Lower bounds from spin-reflection positivity for an acyclic C₁₀H₁₂ non-Kekulé diradical in the Pariser–Parr–Pople model

The molecule is C₁₀H₁₂, with the SMILES [CH2]C(=C)C=CC=C([CH2])C=C. Its 10 carbons, numbered in that order, have one π orbital each, and the nine bonds are 1–2–3, 4–5–6–7–8, 9–10, 2–4 and 7–9. The Hamiltonian is H = −t Σ hᵢⱼ + U Σ nᵢ↑nᵢ↓ + Σ Vᵢⱼ(nᵢ − 1)(nⱼ − 1), where hᵢⱼ = Σσ (c†ᵢσ cⱼσ + h.c.) hops along a bond. Here t = 2.4 eV and U = 11.26 eV. The geometry is idealized as flat, with bonds of 1.4 Å and 120° angles; 1–2–4–5, 2–4–5–6, 4–5–6–7, 5–6–7–9 and 6–7–9–10 are trans. The last sum has each pair of atoms once. At r Å apart, Vᵢⱼ is Ohno's form U/√(1 + (Ur/14.4)²) rounded to 0.01 eV, which at the shortest distances gives 7.59 eV at 1.40 Å, 5.25 eV at 2.425 Å and 4.68 eV at 2.80 Å.

E(M) is the lowest energy of this finite lattice model with 10 π electrons and Sᶻ = M, that is, with total spin at least M. We certify these energies and the spin gap.

Bounds are rounded outwards (lower ones down, upper ones up), unless marked ≈. Differences and percentages come from the printed numbers, and errors marked < are rounded up.

Atoms 1, 3, 4, 6, 8 and 9 form one sublattice, against four in the other, and we start from half the difference, M = 1. Exchange particles and holes for the down spins, with a sign on one sublattice. A state becomes a 210×210 matrix W, indexed by the occupations a of six up electrons and b of six down holes. H acts as L(W) = TW + WT + D∘W, where T is the spinless hopping, ∘ multiplies entries, and D(a, b) = ½Σᵢⱼ Vᵢⱼ(aᵢ − bᵢ)(aⱼ − bⱼ) with Vᵢᵢ = 11.26 eV. Moving one electron from atom 1 to 2 costs D = 11.26 − 7.59 = 3.67 eV. The matrix V has no eigenvalue below 1.99 eV, so the cross term −a·Vb is minus a Gram matrix.

Replacing a Hermitian W by |W| can't raise that term and changes no other, so some lowest state has W₀ ⪰ 0 (Lieb). If W ≻ 0 and L(W) ⪰ eW, then E(1) tr(W₀W) = tr(W₀L(W)) ≥ e tr(W₀W). This matrix form of Barta's bound needs only 210×210 factorizations for 44,100 amplitudes. The Hückel levels are ±4.875, ±4.291, ±2.686, ±1.562 and 0 (twice) eV. W = 1 has L(W) = 2T, so the lowest six give e ≈ 2×(−13.414) = −26.828 eV. The best determinant found gives −17.88286 eV and a converged Lanczos vector −18.98221 eV. Errors below are measured from the latter, as shares of the correlation energy between the two, 1.09935 eV.

The matrix exp(−βT) is a projected spin-density-wave state, and multiplying its entries by exp(−gD), a Jastrow factor, keeps it positive (β and g are in 1/eV). With tr W² = 1 and δ = 10⁻⁷ added to the diagonal, the largest e and the Rayleigh quotient bracket E(1) (a dash is below −100):

β | g = 0 | g = 0.02 | g = 0.05 | g = 0.07 | g = 0.1
0.3 | [−25.6, −16.7] | [−21.0, −16.5] | [−20.6, −16.0] | [−20.8, −15.6] | [−21.2, −14.9]
0.5 | [–, −17.7] | [−60, −17.9] | [−22.2, −17.98] | [−19.78, −17.8] | [−20.2, −17.5]
0.7 | [–, −17.6] | [–, −18.07] | [−34, −18.41] | [−21.5, −18.47] | [−20.1, −18.36]
1.5 | [–, −17.2] | [–, −17.8] | [−58, −18.45] | [−41, −18.69] | [−31, −18.81]
3 | [–, −17.0] | [–, −17.7] | [−75, −18.35] | [−58, −18.62] | [−46, −18.78]
10 | [–, −17.0] | [–, −17.6] | [–, −18.34] | [–, −18.61] | [–, −18.77]

The best lower bound here, at β = 0.5 and g = 0.07, errs by 73%, and the best upper bound, at β = 1.5 and g = 0.1, by 16%. The latter state's own lower bound is worse than that of W = 1. Lanczos vectors grown from W = 1 needn't be positive, so δ is tuned for their lower bounds.

steps | least eigenvalue of W | δ | E(1) ≥ | error | E(1) ≤ | error
4 | −0.04 | 0.1 | −21.84 | 260% | −15.826 | 287%
8 | −0.02 | 0.1 | −20.46 | 134% | −18.546 | 40%
12 | −0.004 | 0.1 | −21.66 | 244% | −18.953 | 2.7%
16 | −5×10⁻⁴ | 0.003 | −20.96 | 180% | −18.9802 | 0.18%
24 | −10⁻⁴ | 0.001 | −20.90 | 174% | −18.98218 | 0.0027%
32 | −6×10⁻⁶ | 10⁻⁴ | −19.042 | 5.4% | −18.98221 | <0.0010%

After 94 Lanczos steps, W's eigenvalues begin 0.929, 0.202, 0.162, 0.140 and 0.133, and two of the 210 are below 10⁻⁷. With δ = 10⁻⁹ it proves −18.98223 ≤ E(1) ≤ −18.98221 eV, in 0.4 s. Other sectors go the same way.

M | size of W | free electrons | E(M) ≥ | E(M) ≤ | E(M) − E(M − 1)
0 | 252 | −26.828 | −18.9823 | −18.9822 | –
1 | 210 | −26.828 | −18.9823 | −18.9822 | [−0.0001, 0.0001]
2 | 120 | −23.704 | −16.6695 | −16.6694 | [2.3127, 2.3129]
3 | 45 | −18.332 | −12.8239 | −12.8238 | [3.8455, 3.8457]
4 | 10 | −9.750 | −6.5730 | −6.5729 | [6.2508, 6.2510]
5 | 1 | 0.000 | 0.0000 | 0.0000 | [6.5729, 6.5730]

So E(1) belongs to a triplet, no state lies more than 0.0001 eV below it, and the lowest state of higher spin is 2.3127 to 2.3129 eV above it, against 3.124 eV for free electrons.